The low levels of an electron and 13 charges in a centred cuboctahedron

Centre 1 (charge 6) is at the origin; centres 2–13 (charge −0.25) are 3 from the origin along the permutations of (±1,±1,0). They are held fixed. An electron in ℝ³, at distances r₁, …, r₁₃ from them, has H = −½Δ − 6/r₁ + 0.25/r₂ + … + 0.25/r₁₃ in atomic units. Which levels lie below −0.72, and in what order?

Bounds are rounded outwards (lower ones down, upper ones up). Gaps come from the printed bounds.

The point group Oh makes the sites within {2–13} equivalent. Its 10 symmetry sectors are named here by a function that belongs to each, about the centroid, (s) being the invariant one; (x²−y²) is 2-fold, and (x,y,z), (xy) and (z(x²−y²)) are 3-fold. The second level of (s) is called 2(s). One s orbital on each of the 13 sites spans 2×(s), (x,y,z), (xy), (x²−y²) and (z(x²−y²)).

Charge 6 alone has shells at −18, −9/2 and −2, and the others add 1.00 at its site. First-order perturbation theory within each shell is uncertified, and its states, described in brackets, needn't resemble the true ones. Matched to each sector's levels by rank, it puts 1(s) (1s) near −17.00, 2(s) (2s) near −3.500, 1(x,y,z) (2p) near −3.500, 3(s) (3s) near −1.020, 2(x,y,z) (3p) near −1.014, 1(x²−y²) (3d) near −1.013 and 1(xy) (3d) near −1.000.

By Birman–Schwinger, the levels below −(1.2)²/2 are as many as the eigenvalues above 1.2 of Σ ZᵢPᵢₙ/n, where Zᵢ is site i's charge and Pᵢₙ projects on its shell n of Sturmians (hydrogen orbitals with exponent 1.2) in the inner product of −½Δ + 0.72. Past shell N, 0 ≤ 1/n ≤ 1/(N+1). The count is largest with 1/(N+1) for the charge 6 and 0 for the negative ones, and smallest the other way round. The larger count is finite once 6/(N+1) < 1.2, from N = 5 on. Interval arithmetic gives these numbers of levels in each sector, and of states in all:
N | (s) | (x,y,z) | (xy) | (x²−y²) | others | states | time
2 | ≥2 | ≥1 | ≥0 | ≥0 | ≥0 | ≥5 | 6 ms
3 | ≥2 | ≥1 | ≥0 | ≥0 | ≥0 | ≥5 | 7 ms
4 | ≥2 | ≥1 | ≥1 | ≥1 | ≥0 | ≥10 | 10 ms
6 | 3 | 2 | 1 | 1 | 0 | 14 | 50 ms
So exactly 14 states, not counting spin, lie below −0.72.

Moving the exponent from 1.2 until a count changes encloses each level E.
level | N=4 (80 ms) | N=8 (0.2 s) | N=12 (2.0 s) | functions | last gap/(−E)
1(s) | [−18.1, −14.5] | [−18, −16] | [−17.7, −16.5] | 235 | 7%
2(s) | [−4.30, −2.72] | [−3.67, −3.14] | [−3.66, −3.29] | 235 | 11%
3(s) | [−1.46, −0.64] | [−1.13, −0.82] | [−1.08, −0.89] | 235 | 21%
1(x,y,z) | [−4.44, −2.82] | [−3.95, −3.32] | [−3.68, −3.43] | 581 | 7%
2(x,y,z) | [−1.45, −0.64] | [−1.21, −0.85] | [−1.16, −0.94] | 581 | 23%
1(xy) | [−1.72, −0.72] | [−1.26, −0.94] | [−1.080, −0.983] | 533 | 10%
1(x²−y²) | [−1.72, −0.74] | [−1.26, −0.95] | [−1.090, −0.997] | 400 | 9%
Of 17 pairs of levels in different sectors, these columns order 10, 10 and 10. N = 12 proves 1(s) < (1(x,y,z), 2(s), overlapping) < (2(x,y,z), 1(x²−y²), 3(s), 1(xy), not fully ordered).

The counts are also what Lehmann's method needs. If (H−λ)(H+0.72) is negative on the span of m independent trial functions of a sector, the top m of its counted levels lie above λ. With Ritz's upper bounds, even-tempered s, p, d and f Gaussians of that symmetry give
1(s) in [−17.00092, −16.99997], 2(s) in [−3.50092, −3.49998] and 3(s) in [−1.0291, −1.0263] (109 functions, 36 s);
1(x,y,z) in [−3.50038, −3.49997] and 2(x,y,z) in [−1.0203, −1.0183] (158 functions, 313 s);
1(xy) in [−1.0064, −1.0015] (129 functions, 300 s);
1(x²−y²) in [−1.0197, −1.0150] (116 functions, 295 s).
Taking the better of each pair of bounds, 1(s) < (2(s), 1(x,y,z), overlapping) < 3(s) < (2(x,y,z), 1(x²−y²), overlapping) < 1(xy).

Among the pairs of levels in different sectors that the first-order estimate orders, these bounds confirm 15 and reverse none.

With all lengths times 1.5, N = 12 gives 1(s) in [−18.0, −16.6], 2(s) in [−3.95, −3.58], 1(x,y,z) in [−4.13, −3.70], 3(s) in [−1.40, −1.19], 2(x,y,z) in [−1.47, −1.22], 1(x²−y²) in [−1.48, −1.30] and 1(xy) in [−1.47, −1.29]. These enclosures don't show that any pair changes order.